Local-energy lower bounds in the ¹Pᵉ sector of the two-electron ion with Z = 0.8

Two electrons move in continuous space around a fixed nucleus of charge 0.8. In atomic units,
H = p₁²/2 + p₂²/2 − 0.8/r₁ − 0.8/r₂ + 1/r₁₂.
The ¹Pᵉ sector has L = 1, even parity and symmetry in the positions of 1 and 2. It has no s orbitals, so its continuum starts at E∞ = −0.08, the 2p energy of the one-electron ion. Bound the bottom E₁ of its spectrum from below without knowing any higher level, with gaps relative to |E∞|.

Bounds are rounded outwards (lower ones down, upper ones up). Gaps come from the printed numbers, as does the final percentage, which is rounded up.

Barta's inequality. Every function of the sector with L_z = 1 is A times a function of r₁, r₂, r₁₂, with wⱼ = xⱼ + iyⱼ and A = w₁z₂ − z₁w₂. Exchange symmetry forces a node on r₁ = r₂. Take φ = N exp(−S) with N = A(r₂² − r₁²), which needn't be normalizable. Writing ψ = φf gives ⟨H⟩ = ∫ |φ|² Σᵢ|∇ᵢf|²/(2mᵢ) + ⟨Hφ/φ⟩, so E₁ is at least the infimum of the local energy Hφ/φ = V + Σᵢ(ΔᵢS − |∇ᵢS|² + 2∇ᵢS·∇ᵢN/N)/(2mᵢ), as the kinetic energy annihilates N. The poles of the potential V cancel if S's slope in each distance is exactly that pair's reduced mass times its attraction, divided by 1 plus the order of N's zero where that pair meets, here 1 × 0.8/2 and −0.5 × 1/3. That gives S₀ = 0.4r₁ + 0.4r₂ − (1/6)r₁₂ and, with θᵢ the angle at particle i,
Hφ/φ = −169/900 + (1/15) cos θ₁ + (1/15) cos θ₂ + 0.8/(r₁ + r₂),
whose last term is positive and vanishes far out. The rest is least on a straight line, since a stationary triangle would need all three cosines' coefficients to share a strict sign. With particle 1, 2 or 3 in the middle it is −169/900, −169/900 or −49/900, so E₁ ≥ −169/900. Dropping the repulsion gives −26/225, which is better. From above, 142 Hylleraas terms reach only −0.079853168, so the bound is E₁ ≤ E∞ ≤ −0.080000000.

Cubic corrections. Take S = S₀ + P/(ℓ² + r₁² + r₂²) with ℓ = 10, where the cubic P leaves those slopes unchanged wherever two particles meet. Hφ/φ is concave in P, so the best P solves a convex problem. Its terms were dropped one at a time, always the one least missed on a sample of triangles. The table admits them in the reverse order, and gives the best bound so far:
term added | E₁ ≥ | gap/|E∞|
(r₁ + r₂)(r₁r₂ − r₁₂²) | −0.1527 | 0.91
(r₁³ + r₂³) | −0.1083 | 0.35
r₁₂³ | −0.1063 | 0.33
[r₁r₂(r₁ + r₂ − r₁₂) + r₁₂(r₁² + r₂²)/2] | −0.1008 | 0.26
(r₁² + r₂²) | −0.099 | 0.24
r₁₂² | −0.099 | 0.24
With all the terms, ℓ = 5 gives −0.099, ℓ = 30 gives −0.0994, ℓ = 60 gives −0.1054 and ℓ = 100 gives −0.1139.

Certificates. Clearing denominators turns Hφ/φ − E into a polynomial of degree 12, and its Bernstein coefficients are checked to be nonnegative on boxes of size and shape that cover all triangles, however large. With P's coefficients rounded, which can cost a little,
P = −0.094(r₁ + r₂)(r₁r₂ − r₁₂²) proves E₁ ≥ −0.153;
P = −0.16(r₁³ + r₂³) − 0.073(r₁ + r₂)(r₁r₂ − r₁₂²) proves E₁ ≥ −0.1084;
P = −0.242(r₁³ + r₂³) − 0.0629r₁₂³ − 0.135(r₁ + r₂)(r₁r₂ − r₁₂²) + 0.103[r₁r₂(r₁ + r₂ − r₁₂) + r₁₂(r₁² + r₂²)/2] proves E₁ ≥ −0.1009. On a few triangles, the local energy of S₀ compares as follows with that for the last P, whose three parts use the unrounded slopes:
r₁, r₂, r₁₂ | Hφ/φ for S₀ | S's three slopes | V | terms linear in S | quadratic term | Hφ/φ
3, 6, 3 | −0.099 | 0.356, 0.255, −0.125 | −0.067 | 0.092 | −0.124 | −0.099
3, 6, 6 | −0.024 | 0.369, 0.274, −0.110 | −0.233 | 0.249 | −0.081 | −0.065
3, 6, 9 | 0.034 | 0.397, 0.309, −0.118 | −0.289 | 0.326 | −0.057 | −0.020
3, 15, 12 | −0.143 | 0.392, 0.144, −0.0512 | −0.237 | 0.259 | −0.102 | −0.080
3, 15, 18 | −0.010 | 0.430, 0.178, −0.0656 | −0.264444 | 0.303501 | −0.072934 | −0.033877
6, 30, 30 | −0.094 | 0.418, 0.126, −0.0205 | −0.127 | 0.145 | −0.092 | −0.074

What holds the cubic bound down at ℓ = 10. The dual optimum (uncertified) is a distribution over the triangles where Hφ/φ is least, here with r₁ ≤ r₂. Each row merges nearby triangles and shows the heaviest:
weight | r₁, r₂, r₁₂
56% | infinitely large, as ≈ 0 : 1.00 : 1.00 (flat)
44% | infinitely large, as 0.21 : 0.79 : 1.00 (flat)
< 1% | all others

Higher degrees. Take S = S₀ + P/(ℓ² + r₁² + r₂²)ⁿ, with P of degree 2n + 1 and ℓ from a coarse scan:
n | coefficients | ℓ | E₁ ≥ | gap/|E∞| | seconds
1 | 6 | 10 | −0.099 | 0.24 | 1
2 | 23 | 5 | −0.080000802 | 1.0e-5 | 3
At n = 2 the search stopped at its tolerance, 1e-5 of the energy.
So −0.080000802 ≤ E₁ ≤ −0.080000000. That doesn't decide whether the outer electron binds, but any binding is under 0.0011% of |E∞|.